Laser alignment of dimethyl disulfide at 10 GW/cm²

Treat dimethyl disulfide (SMILES CSSC), with the dihedral C–S–S–C near 90°, as a rigid rotor with polarizabilities 13.35, 9.48 and 9.07 Å³ along its principal axes of inertia a, b and c (B3LYP/def2-SVPD), in a linearly polarized, nonresonant laser. With no angular momentum about the polarization, a state is a function of the polarization's direction n = (x, y, z) in that frame. In GHz, with L = −i n×∇ on the unit sphere, rounded rotational constants, a coupling of 0.3163 per Å³·GW/cm² and an isotropic shift dropped,

H = 8.13 L_x² + 2.66 L_y² + 2.48 L_z² − 13.5x² − 1.3y².

Ignoring nuclear spin, bound the ground level E, the distance δ to the lowest level that is odd under n → −n, and the alignment ⟨x²⟩. All claims are about this model, not about experiment.

Bounds, including derived ones, are rounded outwards (lower ones down, upper ones up). Percentages come from the printed numbers.

Write X = x², Y = y² and Z = z², so that X + Y + Z = 1. Since ‖(iL_x − w·yz)ψ‖² ≥ 0, L_x² ≥ w(Z − Y) − w²YZ for any real w, and cyclically for the other axes. The choices w = (−0.04, 1.545, −1.527) give

8.13 L_x² ≥ −0.3252(Z − Y) − 0.013008YZ,
2.66 L_y² ≥ 4.1097(X − Z) − 6.3494865ZX,
2.48 L_z² ≥ −3.78696(Y − X) − 5.78268792XY,

so H ≥ U ≈ −5.6033X − 4.7618Y − 4.4349Z − 0.013YZ − 6.3495ZX − 5.7827XY. A quadratic on a triangle is lowest at a corner, or at a stationary point of an edge or of the inside. The corners give −5.6033, −4.7618 and −4.4349, and the stationary points −6.6602 at (0.592, 0, 0.408) and −6.6588 at (0.573, 0.427, 0). Hence E ≥ −6.661, where the potential alone gives −13.5.

The table shows what each square is worth, with the other w's optimized again. If the w's add to zero, U is the local energy of the exponential of a quadratic form, as in Barta's method. Slack is the distance to the best upper bound below, −5.996266635, relative to the zero-point energy 7.50.

choice | bound | slack
all three free | −6.661 | 8.9%
sum zero: (−0.033, 1.55, −1.517) | −6.661 | 8.9%
without 8.13 L_x² | −6.667 | 8.9%
without 2.66 L_y² | −8.14 | 29%
without 2.48 L_z² | −8.03 | 27%

Here the third free parameter gains almost nothing over Barta's form.

From above, a constant has energy −14.8/3, so E ≤ −4.933, too high by 14% of the zero-point energy. To converge, keep the spherical harmonics of one parity up to degree J (Ritz's upper bound), and among the rest replace the potential by −13.5. That lowers H and leaves only degree J + 2 coupled, while higher degrees lie above 2.48(J + 4)(J + 5) − 13.5.

J (even, odd) | E | odd level | δ | time
0, 1 | [−6.7, −4.9] | [−3.76, −3.21] | [1.1, 3.5] | 9 ms
2, 3 | [−5.999, −5.981] | [−3.6380, −3.6356] | [2.343, 2.364] | 10 ms
4, 5 | [−5.996269, −5.996236] | [−3.6377837, −3.6377812] | [2.35845, 2.35849] | 10 ms
6, 7 | [−5.996266653, −5.996266635] | [−3.6377834981, −3.6377834969] | [2.35848, 2.35849] | 20 ms

This passes the three squares at J = 2. Without the laser δ would be 5.14, so it is now 0.46 of that. E is concave in the coefficient 13.5 of −x², with slope −⟨x²⟩. It is at least −5.94607 at 13.4 and −6.04661 at 13.6, and at most −5.99626 midway. So (−5.94607 + 5.99626)/0.1 ≤ ⟨x²⟩ ≤ (−5.99626 + 6.04661)/0.1, and the a axis of dimethyl disulfide has 0.5019 ≤ ⟨x²⟩ ≤ 0.5035. The last Ritz state has means (0.503, 0.251, 0.247) for (X, Y, Z), uncertified.

Gaps and ratios use the printed bounds unless stated. Intermediate decimals and uncertified values are each rounded from full precision.